N-representability conditions along a potential curve: starting from 6 electrons in 5 orbitals of vinyl acetate

We compare three geometries.
A. Vinyl acetate (C₄H₆O₂, SMILES C=COC(C)=O, with its heavy atoms numbered from the left). Its heavy atoms lie in the xy plane. Bond lengths in Å: C4–C5 1.50; C4–O6 1.20.
B. Vinyl acetate, with its C4–C5 bond stretched from 1.50 to 2.40 Å. Its heavy atoms lie in the xy plane. Bond lengths in Å: C4–O6 1.20.
C. Vinyl acetate, with its C4–C5 bond stretched from 1.50 to 3.40 Å. Its heavy atoms lie in the xy plane. Bond lengths in Å: C4–O6 1.20.

We keep 6 electrons in 5 atom-centred combinations of RHF/6-31G orbitals, and freeze the other 40. They are 1 = pz(C4), 2 = pz(O6), 3 = p(O6), 4 = sp(C4→C5), 5 = sp(C5→C4). At C, 5 = p(C5→C4).

H = Σ h_pq E_pq + ½ Σ (pq|rs)(E_pq E_rs − δ_qr E_ps), where E_pq = a_p†a_q + b_p†b_q, and a and b annihilate up and down electrons. Our bounds are for this finite model, defined by these rounded integrals, with h_pq = h_qp, (pq|rs) = (qp|rs) = (rs|pq) and all others zero. All energies are in millihartree. H leaves out the nuclear repulsion and the frozen electrons' energy, which change with the geometry, so only the gaps can be compared between geometries. Each integral is given at A/B/C.
h11 = −2384/−2242/−2184, h22 = −3020/−2963/−2929, h33 = −3020/−2951/−2906, h44 = −2633/−2391/−2275, h55 = −2006/−1505/−1211, h12 = −164/−162/−160, h34 = −120/−125/−132, h35 = 11/20/23, h45 = −484/−109/−33
(11|11) = 623/621/620, (11|22) = 365/364/363, (11|33) = 362/362/362, (11|44) = 629/569/549, (11|55) = 371/250/183, (22|22) = 800/808/810, (22|33) = 700/701/699, (22|44) = 346/324/315, (22|55) = 238/182/147, (33|33) = 756/751/744, (33|44) = 356/333/323, (33|55) = 244/187/151, (44|44) = 850/714/670, (44|55) = 501/320/220, (55|55) = 773/599/543
(12|12) = 5/5/5, (13|13) = 3/3/3, (14|14) = 74/71/71, (15|15) = 2/1/1, (23|23) = 39/38/38, (24|24) = 1/1/1, (34|34) = 5/4/4, (35|35) = 1/1/1, (45|45) = 14/8/4
(11|12) = −4/−3/−3, (11|34) = −6/3/6, (11|35) = −2/−4/−5, (11|45) = 2/−10/−10, (22|12) = −7/−7/−8, (22|34) = 4/7/10, (22|35) = 8/3/4, (22|45) = −2/−8/−9, (33|12) = −5/−6/−6, (33|34) = 5/8/11, (33|35) = 9/3/4, (33|45) = −2/−8/−10, (44|12) = −10/−7/−7, (44|34) = −17/−3/3, (44|35) = −1/−3/−3, (44|45) = 22/−3/−7, (55|12) = −6/−2/−1, (55|34) = −9/−5/−4, (55|35) = 6/9/9, (55|45) = 14/−8/−11
(12|34) = 3/2/2, (12|35) = −1/−1/−1, (13|14) = −6/−5/−5, (13|15) = −1/−1/−1, (13|24) = 1/1/1, (14|15) = 3/2/3, (14|23) = 3/3/3, (14|24) = −4/−4/−4, (14|25) = 1/1/1, (23|25) = 1/0/1, (34|35) = 0/−1/−1, (34|45) = −2/−1/−1, (35|45) = 0/−1/−1

We want one set of conditions that bounds the energy E of the lowest singlet well at all three geometries. Which are needed where? The variational 2-RDM (two-electron reduced density matrix) lower bound, or bootstrap, is a semidefinite program. Its unknowns are the one- and two-body moments (expectation values), and it minimizes ⟨H⟩ under conditions that the true state meets. The moments that it finds, the minimizer, need not be those of any state. They can be taken real, and averaged over spin rotations and the changes of orbitals' signs that leave H unchanged. We start with the sum rules ⟨N⟩ = 6, ⟨E_pq N⟩ = 6⟨E_pq⟩ and ⟨S²⟩ = 0, and with ⟨O†O⟩ ≥ 0 for every O that removes two electrons (the P condition), adds two (Q) or moves one (G). At each step we try further conditions, going on to larger ones, up to a limit, if none gains much. We shortlist them by their results, and from that list keep the cheapest that lowers the largest gap at least two thirds as much as the best.

For orbital 1, say, α1 = a1†a1, β1 = b1†b1, α1′ = 1 − α1, n1 = E11, m1 = 2 − n1, q1 = n1 − 1, S1 is its spin, and s1 projects on single occupation. Numbers are computed in floating point unless they are called proved. Proved bounds are rounded outwards. Unproved energies and gains can be off by 1 in their last digit, as we round them so that they add up. Working uses the printed numbers, an expectation value given without working uses the unrounded moments, and a 0 may be a small number rounded.

The upper bounds come from trial states. Their main configurations are given as the number of electrons in each orbital, with their weights rounded down.
At A, the lowest singlet eigenvector is at −10754.838, with 11211 31.8%, 02211 21.1%, 11220 11.9%, 11202 10.9%, 02220 9.2%, 02202 6.3%.
At B, the lowest singlet eigenvector is at −9650.297, with 11211 37.3%, 02211 22.6%, 11220 9.9%, 02220 8.2%, 02121 5.8%, 11202 4.4%.
At C, the lowest singlet eigenvector is at −9284.792, with 11211 40.1%, 02211 23.2%, 02121 10.7%, 11220 6.7%, 02220 6.1%, 11121 4.6%.

Step 1. P, Q and G leave gaps of 1.708, 3.644 and 4.975.

We look at A. We show a few of the moments, rounded, in units of 10⁻⁴. We mostly pick ones that differ a lot from the trial state's, or that a test below depends on.
moment | meaning | trial state | minimizer
s4 | sp(C4→C5) singly occupied | 5723 | 5771
s5 | sp(C5→C4) singly occupied | 5791 | 5835
S1·S4 | spin correlation of pz(C4) and sp(C4→C5) | 135 | 214
S2·S4 | spin correlation of pz(O6) and sp(C4→C5) | −143 | −220
S2·S5 | spin correlation of pz(O6) and sp(C5→C4) | 134 | 211
E23² | a pair from p(O6) to pz(O6) | −40 | −65
E41E42 | electrons from pz(C4) to sp(C4→C5) and from pz(O6) to sp(C4→C5) | 71 | 154
Against the trial state, the minimizer changes the terms of H that move no electrons by −3.11. Among the others, it saves most on moving a pair from p(O6) to pz(O6) (−0.10), then two electrons from pz(C4) and pz(O6) to sp(C4→C5) (−0.07), then a pair from sp(C4→C5) to sp(C5→C4) (−0.05).

To find the numbered tests, we scan thousands of simple inequalities at the minimizer, and pick a few that it breaks, favouring short ones with a large estimated gain.

Erdahl's T1 condition is ⟨O†O + OO†⟩ ≥ 0 for any sum O of products of three annihilators. The three-body terms cancel.
(1) This tests the amplitude for moving an electron from sp(C4→C5) to sp(C5→C4) with the T1 operators u = a4a5b5, v = a4b4a5 and w = a2b2a5, writing (u,v) for ⟨u†v + vu†⟩.
(u,u) = ⟨α4α5β5 + α4′α5′β5′⟩ = ⟨½ − ½ s5 + ½ q4q5⟩ = 5000 − ½(5835) + ½(−3995) = 85
(v,v) = ⟨α4β4α5 + α4′β4′α5′⟩ = ⟨½ − ½ s4 + ½ q4q5⟩ = 5000 − ½(5771) + ½(−3995) = 117
(w,w) = ⟨α2β2α5 + α2′β2′α5′⟩ = ⟨½ − ½ s2 + ½ q2q5⟩ = 5000 − ½(5667) + ½(−219) = 2057
(u,v) = ⟨b5†b4 − b5†b4α4 − b5†b4α5⟩ = ⟨−½ E54n5 + ½ E54m4⟩ = −½(4690) + ½(4487) = −101.5
(u,w) = ⟨−a4†b5†b2a2⟩ = ⟨−½ E42E52⟩ = −½(−120) = 60
(v,w) = ⟨a4†b4†b2a2⟩ = ⟨½ E42²⟩ = ½(17) = 8.5
For O = 20u + 17v − w, (O,O) = 400(85) + 289(117) + 2057 + 680(−101.5) − 40(60) − 34(8.5) = −1839, which is impossible. The trial state gives 5621.

We look at B.
moment | meaning | trial state | minimizer
q1 | excess electrons in pz(C4) | −3606 | −3545
s1 | pz(C4) singly occupied | 5539 | 5591
S1·S4 | spin correlation of pz(C4) and sp(C4→C5) | 316 | 472
S2·S4 | spin correlation of pz(O6) and sp(C4→C5) | −355 | −492
E41² | a pair from pz(C4) to sp(C4→C5) | −211 | −358
Against the trial state, the minimizer changes the terms of H that move no electrons by −6.17. Among the others, it saves most on moving a pair from pz(C4) to sp(C4→C5) (−1.04).

(2) X = q1 + q2, the electrons in pz(C4) and pz(O6) less 2, takes integer values, so X² ≥ X.
⟨X⟩ = ⟨q1 + q2⟩ = −3545 + 3607 = 62
⟨X²⟩ = ⟨2 − s1 − s2 + 2 q1q2⟩ = 20000 − 5591 − 5587 + 2(−4396) = 30
⟨½X(X − 1)⟩ = ½(30) − ½(62) = −16, which is impossible. The trial state gives 8.7. Mixing in 16/24.7 ≈ 65% of the trial state would repair it, so alone it can close at most that much of the gap.

We look at C.
moment | meaning | trial state | minimizer
s1 | pz(C4) singly occupied | 5399 | 5465
S1·S4 | spin correlation of pz(C4) and sp(C4→C5) | 409 | 597
S1·S5 | spin correlation of pz(C4) and p(C5→C4) | −475 | −629
E41² | a pair from pz(C4) to sp(C4→C5) | −305 | −518
E41E42 | electrons from pz(C4) to sp(C4→C5) and from pz(O6) to sp(C4→C5) | 168 | 433
Against the trial state, the minimizer changes the terms of H that move no electrons by −6.91. Among the others, it saves most on moving a pair from pz(C4) to sp(C4→C5) (−1.51).

(3) This tests the amplitude for moving two electrons from pz(C4) and pz(O6) to sp(C4→C5) with the T1 operators u = a1b1a2, v = a1a2b2 and w = a1a4b4.
(u,u) = ⟨α1β1α2 + α1′β1′α2′⟩ = ⟨½ − ½ s1 + ½ q1q2⟩ = 5000 − ½(5465) + ½(−4509) = 13
(v,v) = ⟨α1α2β2 + α1′α2′β2′⟩ = ⟨½ − ½ s2 + ½ q1q2⟩ = 5000 − ½(5455) + ½(−4509) = 18
(w,w) = ⟨α1α4β4 + α1′α4′β4′⟩ = ⟨½ − ½ s4 + ½ q1q4⟩ = 5000 − ½(6857) + ½(−1686) = 728.5
(u,v) = ⟨b2†b1 − b2†b1α1 − b2†b1α2⟩ = ⟨−½ E21n2 + ½ E21m1⟩ = −½(6457) + ½(6523) = 33
(u,w) = ⟨−a4†b4†b1a2⟩ = ⟨−½ E41E42⟩ = −½(433) = −216.5
(v,w) = ⟨a4†b4†b2a2⟩ = ⟨½ E42²⟩ = ½(−80) = −40
For O = 5u − 2v + w, (O,O) = 25(13) + 4(18) + 728.5 − 20(33) + 10(−216.5) − 4(−40) = −1539.5, which is impossible. The trial state gives 464.

T2 is like T1, but for products of a creator followed by two annihilators.
(4) This tests the amplitude for moving a pair from pz(C4) to sp(C4→C5) with the T2 operators u = E41a2, v = E42a1 and w = E14a2.
(u,u) = ⟨½ + ½ q1q2 − ½ q1q4 − ½ q2q4 − 2 S1·S4⟩ = 1553
(v,v) = ⟨½ + ½ q1q2 − ½ q1q4 − ½ q2q4 − 2 S2·S4⟩ = 3979
(w,w) = ⟨½ − ½ q1q2 − ½ q1q4 + ½ q2q4 − 2 S1·S4⟩ = 7747
(u,v) = ⟨−¼ − ¼ q1q2 + ¼ q1q4 + ¼ q2q4 − S1·S2 + S1·S4 + S2·S4⟩ = 2651
(u,w) = ⟨E41²⟩ = −518
(v,w) = ⟨−½ E41²⟩ = 259
For O = 9u − 6v + w, (O,O) = 81(1553) + 36(3979) + 7747 − 108(2651) + 18(−518) − 12(259) = −21956, which is impossible. The trial state gives 11568. So alone it can close at most 21956/33524 ≈ 65% of the gap.

Braces limit O to some orbitals. Three sets in braces give the orbitals for each of O's three factors. Doublet or quartet limits O to that spin. We can ask that a few orbitals have a positive reduced density matrix, with only the electron numbers and spins that the other orbitals can complete. Its higher moments are new unknowns, shared with any other condition on those orbitals.
A condition's cost is its number of Lagrange multipliers: one for an equation or inequality, and r(r + 1)/2 for each spin block with r rows, which makes 1000 for P, Q and G. Its gain is the rise in the bound when we add it and solve again.
To search for good orbitals for a type of condition, we estimate the gains of many choices at one geometry, solve with up to three of the most promising, and list the best at that geometry. Other candidates may just take the orbitals of a numbered test. In all we solve with 17 conditions, and list 11.
condition | cost | gain at A | gain at B | gain at C | largest gap
(2) alone | 1 | 0.006 | 0.125 | 0.050 | 4.925
(4) alone | 1 | 0.000 | 0.291 | 0.854 | 4.121
(4) with any coefficients | 6 | 0.070 | 0.447 | 0.876 | 4.099
density matrix of {1,2} | 15 | 0.006 | 0.137 | 0.076 | 4.899
T1 on {2,4,5} | 37 | 0.034 | 0.053 | 0.114 | 4.861
T1 on {1,2,4} | 37 | 0.046 | 0.747 | 1.456 | 3.519
T2 on {1,2} | 39 | 0.000 | 0.000 | 0.000 | 4.975
doublet T2 on {3,4,5}†{1}{1,2} | 45 | 0.371 | 0.794 | 1.152 | 3.823
quartet T1 | 55 | 0.000 | 0.000 | 0.000 | 4.975
density matrix of {2,4,5} | 91 | 0.735 | 0.990 | 0.749 | 4.226
doublet T1 on {1,5}{2,5}{1,3,4} | 190 | 0.838 | 1.604 | 2.214 | 2.761
We keep doublet T1 on {1,5}{2,5}{1,3,4}, and the gaps become 0.870, 2.040 and 2.761.

Step 2. The largest gap is at C.
moment | meaning | trial state | minimizer
s1 | pz(C4) singly occupied | 5399 | 5416
S1·S5 | spin correlation of pz(C4) and p(C5→C4) | −475 | −571
S2·S4 | spin correlation of pz(O6) and sp(C4→C5) | −474 | −580
E41² | a pair from pz(C4) to sp(C4→C5) | −305 | −439
E41E42 | electrons from pz(C4) to sp(C4→C5) and from pz(O6) to sp(C4→C5) | 168 | 295

(5) This tests the amplitude for moving two electrons from pz(C4) and pz(O6) to sp(C4→C5) with the T1 operators u = a1b1a2 and v = a1a4b4.
(u,u) = ⟨α1β1α2 + α1′β1′α2′⟩ = ⟨½ − ½ s1 + ½ q1q2⟩ = 5000 − ½(5416) + ½(−4557) = 13.5
(v,v) = ⟨α1α4β4 + α1′α4′β4′⟩ = ⟨½ − ½ s4 + ½ q1q4⟩ = 5000 − ½(6853) + ½(−1663) = 742
(u,v) = ⟨−a4†b4†b1a2⟩ = ⟨−½ E41E42⟩ = −½(295) = −147.5
For O = 6u + v, (O,O) = 36(13.5) + 742 + 12(−147.5) = −542, which is impossible. The trial state gives 288.

We solve with 18 conditions, and list 10.
condition | cost | gain at A | gain at B | gain at C | largest gap
T1 on {1}{1,4}{2,4} | 16 | 0.000 | 0.000 | 0.170 | 2.591
T2 on {1,2} | 39 | 0.000 | 0.000 | 0.000 | 2.761
quartet T1 | 55 | 0.000 | 0.000 | 0.000 | 2.761
doublet T1 on {1,5}{1,4,5}{2,4,5} | 136 | 0.079 | 0.155 | 0.435 | 2.326
doublet T1 on {5}{2,3,4}{1,2,4,5} | 153 | 0.225 | 0.434 | 0.421 | 2.340
doublet T2 on {1,2}†{3,4,5}{3,4,5} | 171 | 0.127 | 0.366 | 0.577 | 2.184
T2 on {1,2}†{3,4,5}{3,4,5} | 192 | 0.127 | 0.366 | 0.577 | 2.184
T1 on {1,2,3,4} | 220 | 0.081 | 0.215 | 0.579 | 2.182
density matrices of {1,2,4}, {1,2,5} and {3,4,5} | 273 | 0.558 | 1.069 | 1.412 | 1.349
quartet T2 on {1,2,3,4,5}†{1,4,5}{2,4,5} | 465 | 0.391 | 0.922 | 1.294 | 1.467
We keep the density matrices of {1,2,4}, {1,2,5} and {3,4,5}, and the gaps become 0.312, 0.971 and 1.349.

Step 3. The largest gap is at C.
moment | meaning | trial state | minimizer
S1·S4 | spin correlation of pz(C4) and sp(C4→C5) | 409 | 430
S1·S5 | spin correlation of pz(C4) and p(C5→C4) | −475 | −500
S2·S4 | spin correlation of pz(O6) and sp(C4→C5) | −474 | −500
E43 | an electron from p(O6) to sp(C4→C5) | 3353 | 3366
E41² | a pair from pz(C4) to sp(C4→C5) | −305 | −377

We solve with 9 conditions, and list 5.
condition | cost | gain at A | gain at B | gain at C | largest gap
quartet T1 | 55 | 0.000 | 0.000 | 0.000 | 1.349
T2 on {1,2}†{3,4,5}{3,4,5} | 192 | 0.006 | 0.033 | 0.158 | 1.191
T1 on {1,2,3,4} | 220 | 0.001 | 0.010 | 0.138 | 1.211
doublet T1 on {1,3}{1,2,3,4}{2,3,4,5} | 465 | 0.063 | 0.118 | 0.268 | 1.081
doublet T1 on {1,5}{1,2,4,5}{2,3,4,5} | 465 | 0.146 | 0.355 | 0.525 | 0.824
We keep doublet T1 on {1,5}{1,2,4,5}{2,3,4,5}, and the gaps become 0.166, 0.616 and 0.824.

Step 4. The largest gap is at C.
moment | meaning | trial state | minimizer
m3 | holes in p(O6) | 1762 | 1789
S1·S3 | spin correlation of pz(C4) and p(O6) | 1 | −4
S2·S3 | spin correlation of pz(O6) and p(O6) | −1 | 4
E43 | an electron from p(O6) to sp(C4→C5) | 3353 | 3376
E41² | a pair from pz(C4) to sp(C4→C5) | −305 | −338

We solve with 12 conditions, and list 7.
condition | cost | gain at A | gain at B | gain at C | largest gap
T1 on {1,2,3} | 37 | 0.000 | 0.000 | 0.000 | 0.824
quartet T1 | 55 | 0.000 | 0.000 | 0.000 | 0.824
doublet T1 on {1,4}{1,4,5}{2,4,5} | 136 | 0.000 | 0.003 | 0.000 | 0.824
T2 on {1,2,3} | 423 | 0.000 | 0.000 | 0.000 | 0.824
density matrix of {1,2,4,5} | 475 | 0.135 | 0.456 | 0.607 | 0.217
all of T1 | 875 | 0.056 | 0.237 | 0.321 | 0.503
quartet T2 | 1275 | 0.071 | 0.327 | 0.480 | 0.344
We keep the density matrix of {1,2,4,5}, and the gaps become 0.031, 0.160 and 0.217.

T2′ extends T2 by letting each of its two squares add its own single annihilators, on any of the same orbitals, to O.
The non-parallelity error, the largest gap less the smallest, has gone from 3.267 to 0.186. For comparison, P, Q and G would leave 0.127, 0.505 and 0.712 with all of T1 at a cost of 875, or 0.003, 0.025 and 0.068 with all of T2′ at a cost of 10455.

For the conditions that we kept, the Lagrange multipliers write H as a constant plus terms with nonnegative expectation values (a sum-of-squares certificate, too long to print). Rounding them and the trial states, checking in exact arithmetic and rounding the result outwards proves −10754.869 ≤ E(A) ≤ −10754.837, −9650.457 ≤ E(B) ≤ −9650.296 and −9285.010 ≤ E(C) ≤ −9284.791.
Evaluating the certificate in the trial state shows where the remaining gap at C is, rounded so as to add up: 0.027 in P, 0.021 in Q, 0.100 in G, 0.005 in the density matrices of {1,2,4}, {1,2,5} and {3,4,5}, 0.056 in doublet T1 on {1,5}{1,2,4,5}{2,3,4,5} and 0.008 in the density matrix of {1,2,4,5}. The other condition has under 0.001.